A dilute three-dimensional Bose gas with one repulsive step

Spinless bosons fill space, with ħ = mass = 1 and a pair potential v(r) that is 16 up to r = 1 and 0 beyond. We bound the ground-state energy per particle, e, in the thermodynamic limit, at the densities n = 0.0001, n = 5×10⁻⁸, n = 5×10⁻¹¹ and n = 2×10⁻¹⁵.

Bounds on e are rounded outwards (lower ones down, upper ones up), and the gaps between them come from the printed numbers. Each k² is rounded down.

Solve ∇²f = vf outwards, with sinh(κr)/r and cosh(κr)/r, κ = √v: κ = 4 gives f′/f = 3.003 at r = 1. Matching 1 − a/r gives the scattering length a = 3.003/4.003 = 0.7502. Energies marked * are in units of the dilute limit, 2πna. The mean field would give e* ≤ 7.110.

Dyson's lemma. If −∇²f + vf = k²f has f > 0 and f′ ≥ 0 up to R, then integrating along rays in the other particles' Voronoi cells gives H ≥ k²X/2, where X counts the particles with a neighbour within R. The others form a packing, so their share is at most √2/(nR³) (Hales), and e ≥ k²(1 − share)/2.

From above, take such an f with f′(b) just above 0, scaled to 1 from b on. Its product over pairs has e = (n/2)∫g(v − ½∇²ln f) (Jackson–Feenberg). The bracket is nonnegative, and as f ≤ 1 the pair distribution obeys g ≤ f²/(1 − h)², with h = n∫(1 − f²). So e ≤ e₂/(1 − h)², where e₂ = (n/2)∫(f′² + vf²).

Quantity | n = 0.0001 | n = 5×10⁻⁸ | n = 5×10⁻¹¹ | n = 2×10⁻¹⁵
na³ | 0.0000422 | 2.11×10⁻⁸ | 2.11×10⁻¹¹ | 8.44×10⁻¹⁶
R | 30 | 370 | 4100 | 120000
k² | 0.0000872 | 4.45×10⁻⁸ | 3.26×10⁻¹¹ | 1.3×10⁻¹⁵
packed share | 0.524 | 0.5584 | 0.4104 | 0.409
e* ≥ | 0.0440 | 0.0416 | 0.0407 | 0.0407
b | 10 | 150 | 1500 | 40000
h | 0.0196 | 0.00213 | 0.000212 | 6.04×10⁻⁶
e₂* | 1.0975 | 1.00603 | 1.0006 | 1.0000
e* ≤ | 1.1419 | 1.0104 | 1.0011 | 1.0001

Cells (Lieb–Yngvason). In Neumann cells of side ℓ, keep a share η of the kinetic energy, with gap Δ = ηπ²/(2ℓ²), and turn the rest into UX, with U = (1 − η)k²/2. In the constant state |0⟩ of p particles, let q be the chance that a pair is within R, and q₀ ≤ 1 its value without walls. Then ⟨X⟩ ≥ x = p(q/q₀)(1 − (1 − q₀)^(p−1)), and counting pairs gives ⟨X²⟩/⟨X⟩ ≤ w = min(p, p(p − 1)q[2 + (p − 2)(4q₀ + (p − 3)q)]/x). Since X ≥ X|0⟩⟨0|X/⟨X⟩, the cell's energy Eₚ is at least the smaller root of E² − (Δ + Uw)E + ΔUx, and E₁ = 0. If Eₚ ≥ μp − c up to a p at which Eₚ ≥ μp, superadditivity extends that to all p, and e ≥ μ − c/(nℓ³). The tables show a few p, and their x, w and Eₚ* use unrounded inputs.

n = 0.0001: ℓ = 28, R = 12, k² = 0.00146 and η = 0.39 give Δ* = 5.21, U* = 0.945 and q = 0.1929. Take μ* = 0.2673.
p | 2 | 4 | 6
x | 0.3857 | 1.635 | 3.035
w | 2.000 | 4.000 | 6.000
Eₚ* | 0.2783 | 1.008 | 1.612
Eₚ* − μ*p | −0.2563 | −0.0612 | 0.0082
The worst of all p ≤ 6 is p = 1, so e* ≥ 0.2673 − 0.2673/2.1952, which certifies 0.145.

n = 5×10⁻⁸: ℓ = 430, R = 110, k² = 0.00000171 and η = 0.25 give Δ* = 28.3, U* = 2.72 and q = 0.05165. Take μ* = 0.6068.
p | 2 | 4 | 11 | 17
x | 0.1033 | 0.5773 | 4.186 | 8.609
w | 2.000 | 2.860 | 11.00 | 17.00
Eₚ* | 0.2374 | 1.277 | 6.196 | 10.32
Eₚ* − μ*p | −0.9762 | −1.1502 | −0.4788 | 0.0044
The worst of all p ≤ 17 is p = 4, so e* ≥ 0.6068 − 1.1502/3.97535, which certifies 0.317.

n = 5×10⁻¹¹: ℓ = 6000, R = 860, k² = 3.54×10⁻⁹ and η = 0.16 give Δ* = 93.1, U* = 6.31 and q = 0.01044. Take μ* = 1.023.
p | 2 | 5 | 11 | 21 | 30
x | 0.02088 | 0.2050 | 1.087 | 3.908 | 7.676
w | 2.000 | 2.252 | 3.377 | 7.304 | 13.34
Eₚ* | 0.1161 | 1.134 | 5.882 | 19.11 | 30.77
Eₚ* − μ*p | −1.9299 | −3.981 | −5.371 | −2.373 | 0.08
The worst of all p ≤ 30 is p = 11, so e* ≥ 1.023 − 5.371/10.8, which certifies 0.525.

n = 2×10⁻¹⁵: ℓ = 270000, R = 19000, k² = 3.28×10⁻¹³ and η = 0.068 give Δ* = 488, U* = 16.2 and q = 0.001347. Take μ* = 1.4851.
p | 2 | 19 | 39 | 86 | 132
x | 0.002694 | 0.4550 | 1.943 | 9.266 | 21.21
w | 2.000 | 2.496 | 4.119 | 12.62 | 27.83
Eₚ* | 0.040960 | 6.9021 | 29.256 | 130.39 | 240.14
Eₚ* − μ*p | −2.92924 | −21.3148 | −28.6629 | 2.6714 | 44.1068
The worst of all p ≤ 132 is p = 39, so e* ≥ 1.4851 − 28.6629/39.366, which certifies 0.756.

Result | n = 0.0001 | n = 5×10⁻⁸ | n = 5×10⁻¹¹ | n = 2×10⁻¹⁵
e* ≥, cells reoptimized for Temple's Ux(Δ − Uw)/(Δ − Ux) | 0.118 | 0.278 | 0.507 | 0.753
best gap/upper bound | 87% | 69% | 48% | 24%